A four-state model of the electron repulsion of PH₂F, bounded by hand

PH₂F has the mirror plane yz, with z pointing from P to F and the PH₂ bisector tilted by ω from −z towards +y. It has P–H = 1.44 Å, P–F = 1.63 Å, ∠HPH = 91° and ω = 78°. Take the Coulomb Hamiltonian Ĥ of 8 electrons (18 more are frozen) in 8 orbitals: 2a″² 9a′² 3a″² 10a′² of Hartree–Fock (RHF) in cc-pVDZ, and the span of their 4 most occupied MP2 natural virtuals. A is the electron repulsion, Σ1/r_ij over pairs of the 8 active electrons (in Eh).

Keep only the RHF determinant Φ and the normalized parts 10a′² → 4a″² of ĤΦ, 9a′ → 12a′ of AΦ and 10a′² → 11a′² of ĤΦ. In that order, rounding defines a finite model. With rows separated by semicolons, the energy above Φ's, in 0.01 Eh, is
H = [0, 7, 0, 6; 7, 80, 0, 3; 0, 0, 120, 0; 6, 3, 0, 79],
and A = 10.729 + 0.01B, with
B = [0, 7, 76, 6; 7, −5, 0, 3; 76, 0, 5, 0; 6, 3, 0, 36].
Enclose ⟨B⟩ in the lowest eigenvector ψ of H, whose eigenvalue is E₀. Bounds are rounded outwards.

The bounds on s² and 2sΔ, and the second proof's energy U, are rounded up before they are used. Widths and the percentage come from the printed numbers.

Without its first row and column, H has Gershgorin discs that start at 80 − 3 = 77, 120 and 79 − 3 = 76. By interlacing, its second eigenvalue is at least β = 76. The discs of B give −89 ≤ B ≤ 89. A trial vector with mean energy U and variance σ² is within an angle of ψ whose sine s obeys s² ≤ σ²/(σ² + (β − U)²). If B has mean b and variance Δ² in it, splitting ψ along and across it gives b − 2sΔ − s²(b + 89) ≤ ⟨B⟩ ≤ b + 2sΔ + s²(89 − b).

Φ itself has U = b = 0, σ² = 7² + 6² = 85 and Δ² = 7² + 76² + 6² = 5861. So s² ≤ 85/(85 + 76²) ≈ 0.0146, 2sΔ ≤ 18.6, and ⟨B⟩ lies in [−20, 20].

First-order perturbation theory gives (1, −7/80, 0/120, −6/79), and 20 times that rounds to v = (20, −2, 0, −2). Then v·v = 408, Hv = (−26, −26, 0, −44) and Bv = (−26, 144, 1520, 42), so U = −380/408 ≈ −0.93137, σ² = 3288/408 − U² ≈ 7.1914, b = −892/408 ≈ −2.186 and Δ² = 2333576/408 − b² ≈ 5715. So s² ≤ 7.1914/(7.1914 + 76.931²) ≈ 0.00122, 2sΔ ≤ 5.29, and ⟨B⟩ lies in [−8, 4].

Correcting each entry but the first by its residual over H_ii − U gives (20, −2 + 27.9/80.9, 0/120.9, −2 + 45.9/79.9), and 5 times that rounds to v = (100, −8, 0, −7). Then v·v = 10113, Hv = (−98, 39, 0, 23) and Bv = (−98, 719, 7600, 324), so U = −10273/10113 ≈ −1.015821, σ² = 11654/10113 − U² ≈ 0.12049, b = −17820/10113 ≈ −1.762 and Δ² = 58391541/10113 − b² ≈ 5771. So s² ≤ 0.12049/(0.12049 + 77.016²) ≈ 2.04×10⁻⁵, 2sΔ ≤ 0.687, and ⟨B⟩ lies in [−2.5, −1.0].

A second proof needs no gap. If H + λB − L is positive, its mean in ψ gives λ⟨B⟩ ≥ L − E₀ ≥ L − U, with U = −1.0158 from the last v. Each L is just under the lowest eigenvalue of H + λB, found numerically, at the best of 12 round λ of each sign. For λ = 0.005 and L = −1.0277 that matrix is [1.0277, 7.035, 0.38, 6.03; 7.035, 81.0027, 0, 3.015; 0.38, 0, 121.0527, 0; 6.03, 3.015, 0, 80.2077]. Eliminating from the last row up, exactly but shown rounded, leaves [0.57437, 6.80833, 0.38; 6.80833, 80.88937, 0; 0.38, 0, 121.0527], then [0.57317, 6.80833; 6.80833, 80.88937], and finally 0.57317 − 6.80833²/80.88937 ≈ 0.0001. All pivots are positive, so ⟨B⟩ ≥ (−1.0277 + 1.0158)/0.005 = −2.38.

For λ = −0.005 and L = −1.0094 that matrix is [1.0094, 6.965, −0.38, 5.97; 6.965, 81.0344, 0, 2.985; −0.38, 0, 120.9844, 0; 5.97, 2.985, 0, 79.8294]. Eliminating from the last row up, exactly but shown rounded, leaves [0.56294, 6.74177, −0.38; 6.74177, 80.92278, 0; −0.38, 0, 120.9844], then [0.56174, 6.74177; 6.74177, 80.92278], and finally 0.56174 − 6.74177²/80.92278 ≈ 8×10⁻⁵. All pivots are positive, so ⟨B⟩ ≤ (−1.0094 + 1.0158)/(−0.005) = −1.28.

The second proof's interval is 1.4 times narrower than the first proof's best. Together they put ⟨B⟩ in [−2.38, −1.28], and this model's ⟨A⟩ in [10.7052, 10.7162] Eh. Diagonalization (uncertified) gives E₀ = −1.0173, a second eigenvalue of 76.5 against β = 76, and ⟨B⟩ = −1.825, of whose size the width is 60%. With all ¹A′ states of these orbitals, ⟨A⟩ would be 10.606; the bounds cover neither the truncation nor the rounding.